Weighted clusters for the spin-1 bilinear-biquadratic model on an eight-coordinated trigonal net, J = (0.5, 1, 0.2), b = 0.8

Spins 1 sit on an infinite eight-coordinated trigonal net. Its 3D cell has six sites (A1 to A6), and A6(1,1,−1) is A6 shifted by (1,1,−1) cells. Each cell's 24 bonds form three symmetry classes:
class 1, J₁ = 0.5: A1–A6, A1–A6(1,1,−1), A2–A4, A2–A4(1,1,−1), A3–A5, A3–A5(1,1,−1) (making chains)
class 2, J₂ = 1: A1–A2, A1–A2(0,1,1), A1–A3, A1–A3(−1,1,0), A2–A3, A2–A3(−1,0,−1), A4–A5, A4–A5(−1,0,−1), A4–A6, A4–A6(0,−1,−1), A5–A6, A5–A6(1,−1,0) (making sheets)
class 3, J₃ = 0.2: A1–A2(0,1,0), A1–A3(−1,0,0), A2–A3(0,0,−1), A4–A5(−1,0,0), A4–A6(0,0,−1), A5–A6(0,−1,0) (making chains)
H = Σ J [Sᵢ·Sⱼ + b (Sᵢ·Sⱼ)²] counts each bond once, with b = 0.8 and ħ = 1. Bound the ground-state energy per site, e.

Bounds are rounded outwards (lower ones down, upper ones up). Unless stated otherwise, gaps and percentages come from the printed numbers.

Let c₁, c₂, c₃ be the means of ⟨S·S⟩ over each class and q₁, q₂, q₃ those of ⟨(S·S)²⟩ over each class. Then e = 0.5 c₁ + 2c₂ + 0.2 c₃ + 0.4 q₁ + 1.6 q₂ + 0.16 q₃. One bond has S·S = −2, −1, 1 at total spin 0, 1, 2, with levels 0.6, −0.1, 0.9 in class 1; 1.2, −0.2, 1.8 in class 2; 0.24, −0.04, 0.36 in class 3. Term by term, e ≥ −0.1 − 2 × 0.2 − 0.04 = −0.5400.

Any state bounds e from above. These repeat a unit along the given cell vectors, perhaps with commuting or disjoint gates on top, so that interval arithmetic can evaluate them on the infinite lattice.
optimized unit | repeated by | e ≤
six unentangled spins | (1,0,0) (0,1,0) (0,0,1) | 1.8864
two 9-site clusters | (1,0,0) (0,1,2) (0,1,−1) | 1.5595
two 9-site and one 6-site cluster joined by six 3-site gates | (1,1,−2) (1,0,0) (0,2,0) | 1.4624

For Anderson's cluster bound, spread one cell's total couplings, 3 for c₁, 12 for c₂, 1.2 for c₃, 2.4 for q₁, 9.6 for q₂ and 0.96 for q₃, over the matching terms in a cluster, to make an operator W. Averaged over its symmetry copies, ⟨W⟩ = 6e in the ground state, so e ≥ λ/6 for its lowest eigenvalue λ. The weights can be tuned, and other terms added with weights that cancel over equivalent places, since neither changes that average. These are five of 38 clusters tried with tuned weights, each the best trade-off of bound and simplicity in its size range, except IV, picked as a weaker contrast:
I, a class-2 bond with four of its 13 neighbours: A1, A2, A3, A3(−1,0,0), A1(0,−1,0), A4
II, a class-2 bond with five of its 13 neighbours: A1, A2, A3, A3(−1,0,0), A1(0,−1,0), A4, A4(1,1,−1)
III, a class-2 bond with six of its 13 neighbours: A1, A2, A3, A3(−1,0,0), A1(0,−1,0), A4(1,1,−1), A6(1,1,−1), A4
IV, a square with four of its 22 neighbours: A1, A2, A1(0,−1,0), A3(−1,0,0), A3, A2(0,0,1), A6, A6(1,0,−1)
V, a class-1 bond with eight of its 14 neighbours: A1, A6, A3, A5(−1,1,0), A2, A4(0,1,1), A4, A2(0,1,1), A3(−1,0,0), A5(0,1,0)

The table has certified lower bounds on e, with the number of free weights in brackets. The gap is from a row's best bound to the best trial state's energy, relative to 1.4176, that state's depth below the infinite-temperature energy 2.88.
cluster | sites | bonds by class | equal weights | tuned weights | added pair terms | added four-site terms | gap | seconds
I | 6 | 1+4+2 | 0.1679 | 0.2569 (8) | 0.2613 (14) | 0.2621 (17) | 85% | 0.4
II | 7 | 2+4+2 | 0.2372 | 0.2871 (10) | 0.2901 (22) | 0.2905 (25) | 83% | 2
III | 8 | 3+5+2 | 0.2746 | 0.2959 (14) | 0.3017 (32) | 0.3024 (47) | 82% | 10
IV | 8 | 2+6+3 | 0.2135 | 0.2642 (6) | 0.2657 (12) | 0.2662 (27) | 84% | 2
V | 10 | 3+8+2 | 0.6135 | 0.8531 (8) | 0.8598 (16) | not run | 43% | 36
On V, tuned weights close 28% of the gap from 0.6135 and added pair terms 0.79%. The 7 sites of II beat the 8 of IV by 0.0243.

Number the sites of V from 1 to 10. Each row's terms share its weight evenly.
for | terms | equal weight | mean in a ground state of that W | tuned weight
c₁ | 1–2 | 1 | −0.319 | 2.46
c₁ | 5–7, 6–8 | 2 | −0.579 | 0.54
c₂ | 1–3, 2–4 | 3 | −0.842 | 3.21
c₂ | 1–5, 2–6 | 3 | −0.717 | 3.61
c₂ | 1–8, 2–7 | 3 | −0.629 | 4.53
c₂ | 3–5, 4–6 | 3 | −0.984 | 0.65
c₃ | 1–9, 2–10 | 1.2 | −0.411 | 1.2
q₁ | 1–2 | 0.8 | 1.357 | 2
q₁ | 5–7, 6–8 | 1.6 | 1.249 | 0.4
q₂ | 1–3, 2–4 | 2.4 | 1.102 | 2.2
q₂ | 1–5, 2–6 | 2.4 | 1.149 | 2.59
q₂ | 1–8, 2–7 | 2.4 | 1.257 | 4.77
q₂ | 3–5, 4–6 | 2.4 | 1.015 | 0.04
q₃ | 1–9, 2–10 | 0.96 | 1.278 | 0.96
Equal weights let c₂ be −0.984 on 3–5 but −0.629 on the equivalent 1–8. Tuning gives these two terms the weights 0.33 and 2.3, and both means become −0.730 in a mixture of the tuned W's lowest states. For total Sᶻ = 0, 1, 2, 3, 4, W's lowest levels are 5.1184, 5.1184, 5.1257, 5.1347, 5.1511, and no other sector goes below the least of them. With these rounded weights, interval Cholesky factorization proves W ≥ 5.1183, so e ≥ 0.8530. The table's 0.8531 comes from a separate certificate, with the weights tuned to seven decimals.

That optimum still tells apart operators that the lattice makes equivalent. Added terms equalize the sets (a), (b) and (c) in turn, each the best of up to four tried, using three of the eight further free weights.
set | added terms | mean just before its turn | weight
(a) | S·S on 1–6, 2–5 | 0.188 | 0.307
(a) | S·S on 3–7, 4–8 | −0.111 | −0.307
(b) | (S·S)² on 1–6, 2–5 | 1.329 | 0.336
(b) | (S·S)² on 3–7, 4–8 | 1.261 | −0.336
(c) | S·S on 3–10, 4–9 | 0.146 | 0.013
(c) | S·S on 9–10 | −0.417 | −0.013
The 14 earlier weights are now 2.534, 0.466, 3.304, 3.513, 4.532, 0.651, 1.2, 2.053, 0.347, 2.179, 2.47, 4.85, 0.101, 0.96. With this rounding, W ≥ 5.1570, so e ≥ 0.8595, a gain of 0.0065. With unrounded weights, the three steps bring 54%, 30% and 16% of the gain. The table's 0.8598 comes from a separate certificate, with all 16 free weights tuned to seven decimals.

The best lower bound is the table's entry for V with added pair terms, whose certificate isn't printed. So 0.8598 ≤ e ≤ 1.4624, which is 0.4240 to 1.0266 below the unentangled state's 1.8864.
uncertified mean | optimum of cluster V | best trial state | difference × coefficient in e
c₁ | −0.3918 | −0.4956 | −0.0519
c₂ | −0.7284 | −0.6012 | 0.2544
c₃ | −0.2754 | −0.2448 | 0.0061
q₁ | 1.3104 | 1.6482 | 0.1351
q₂ | 1.1401 | 1.2969 | 0.2509
q₃ | 1.3697 | 1.4192 | 0.0079
The last column adds up to 0.6025, which differs from cluster V's gap of 0.6026 owing to rounding.

Retuning cluster III, without added terms, at other values of b gives these bounds, beside some of its uncertified means:
b | e ≥ | q₁ | q₂ | q₃
0.2 | −1.5754 | 1.67 | 1.13 | 1.63
0.4 | −0.9223 | 1.50 | 1.05 | 1.48
0.6 | −0.3050 | 1.41 | 1.03 | 1.40
1 | 0.8869 | 1.30 | 1.01 | 1.31
1.2 | 1.4655 | 1.25 | 1.00 | 1.26
1.6 | 2.6112 | 1.21 | 1.00 | 1.23
Used as a trial state at another b, the original ground state has energy e + (0.5 q₁ + 2q₂ + 0.2 q₃)(b − 0.8), which can't be below that row's bound. Since e ≤ 1.4624, b = 0.2 gives 0.5 q₁ + 2q₂ + 0.2 q₃ ≤ (−1.5754 − 1.4624)/(−0.6) ≤ 5.063.